Levels of the one-dimensional well 1/(1 + x²)^(5/2), from integrals of the potential

On the whole line, H = −d²/dx² − g v(x), with v = 1/(1 + x²)^(5/2). Write its levels as −κ², with κ₁ > κ₂ > …. Bound κ₁ for g = 0.5, 2, 4.3, 8, 15 and 40, using only integrals of v and its derivatives. Relative errors are in brackets.

Bounds are rounded outwards (lower ones down, upper ones up). Percentages come from the printed numbers.

The Faddeev–Zakharov trace identities say that Σκ = I₁ + m₀, Σκ³ = I₃ − 3m₂, Σκ⁵ = I₅ + 5m₄ and Σκ⁷ = I₇ − 7m₆. The I are the Korteweg–de Vries integrals below, and mₙ = −∫₀^∞ kⁿ ln|t(k)| dk/π, where t is the transmission amplitude. Since |t| ≤ 1, the mₙ are moments of a positive measure, and dropping them gives bounds that alternate in direction.

Here v′ = −5x/(1 + x²)^(7/2) and v″ = 5(6x² − 1)/(1 + x²)^(9/2). Over the whole line, and enclosed in interval arithmetic,
∫v = 4/3 ≈ 1.333333
∫v² = 35π/128 ≈ 0.8590292
∫v³ = 2048/3003 ≈ 0.6819847
∫v⁴ = 12155π/65536 ≈ 0.5826730
∫v′² = 525π/1024 ≈ 1.610680
∫vv′² = 20480/21879 ≈ 0.9360574
∫v″² = 121275π/32768 ≈ 11.627095

I₁ = (1/4)∫gv ≈ 0.333333g
I₃ = (3/16)∫g²v² ≈ 0.161068g²
I₅ = (5/32)∫(g³v³ − g²v′²/2) ≈ 0.106560g³ − 0.125834g²
I₇ = (35/256)∫(g⁴v⁴ − 2g³vv′² + g²v″²/5) ≈ 0.0796623g⁴ − 0.255953g³ + 0.317928g²

For g ≤ 4.3 there is exactly one level: I₁ > 0 requires one, a wall at x = 0 removes at most one, and a validated node count finds none on either side of it. So κ₁ lies above I₁ and I₅^(1/5) (if I₅ > 0), and below I₃^(1/3) and I₇^(1/7). Cauchy–Schwarz does better: m₂² ≤ m₀m₄ raises the lower bound, and m₄² ≤ m₂m₆ lowers the upper one. Errors are measured from the middle of the node count's interval.
- g = 0.5: the four integrals are about 0.166667, 0.0402670, −0.0181385 and 0.0524668. So κ₁ is above 0.166 (40%), and below 0.343 (23%) and 0.657 (136%). Cauchy–Schwarz leaves 0.198 (29%) to 0.321 (15%), and node counting gives 0.2779 < κ₁ < 0.2780.
- g = 2: the four integrals are about 0.666666, 0.644272, 0.349144 and 0.498685. So κ₁ is above 0.666 (21%) and 0.810 (3.6%), and below 0.864 (2.9%) and 0.906 (7.9%). Cauchy–Schwarz leaves 0.822 (2.1%) to 0.8476 (0.90%), and node counting gives 0.84001 < κ₁ < 0.84002.
- g = 4.3: the four integrals are about 1.43333, 2.97815, 6.14560 and 12.7634. So κ₁ is above 1.4333 (0.34%) and 1.43784 (0.027%), and below 1.43874 (0.035%) and 1.43879 (0.039%). Cauchy–Schwarz leaves 1.43797 (0.018%) to 1.438305 (0.0050%), and node counting gives 1.438232 < κ₁ < 1.438233.

With any number of levels, κ₁³ ≤ I₃, κ₁⁷ ≤ I₇ and κ₁² ≥ I₅/I₃. If κ₁³ has to exceed I₃/2, then κ₁⁵ + (I₃ − κ₁³)^(5/3) ≥ I₅ is stronger.
- g = 8: the four integrals are about 2.66666, 10.3084, 46.5053 and 215.596. So κ₁ is below 2.177 (1.0%) and 2.15466 (0.0091%), and above 2.124 (1.4%) and 2.15390 (0.026%). As I₁ exceeds the best upper bound, there are at least two levels. Node counting gives 2.154464 < κ₁ < 2.154465, and numerically κ ≈ 2.1545 and 0.65257, whose cubes make up 99.7% of I₃.
- g = 15: the four integrals are about 5.00000, 36.2403, 331.327 and 3240.60. So κ₁ is below 3.31 (4.5%) and 3.1734 (0.14%), and above 3.02 (4.7%) and 3.16856 (0.011%). As I₁ exceeds the best upper bound, there are at least two levels. Node counting gives 3.168917 < κ₁ < 3.168918, and numerically κ ≈ 3.169, 1.637 and 0.2814, whose cubes make up 99.98% of I₃.
- g = 40: the four integrals are about 13.3333, 257.709, 6618.51 and 188063. So κ₁ is below 6.37 (14%) and 5.669 (1.5%), and above 5.06 (9.4%) and 5.22 (6.6%). As I₁ exceeds twice the best upper bound, there are at least three levels. Node counting gives 5.5876 < κ₁ < 5.5877, and numerically κ ≈ 5.5877, 4.0323, 2.5296, 1.1441 and 0.066184, whose cubes make up all but at most 0.01% of I₃.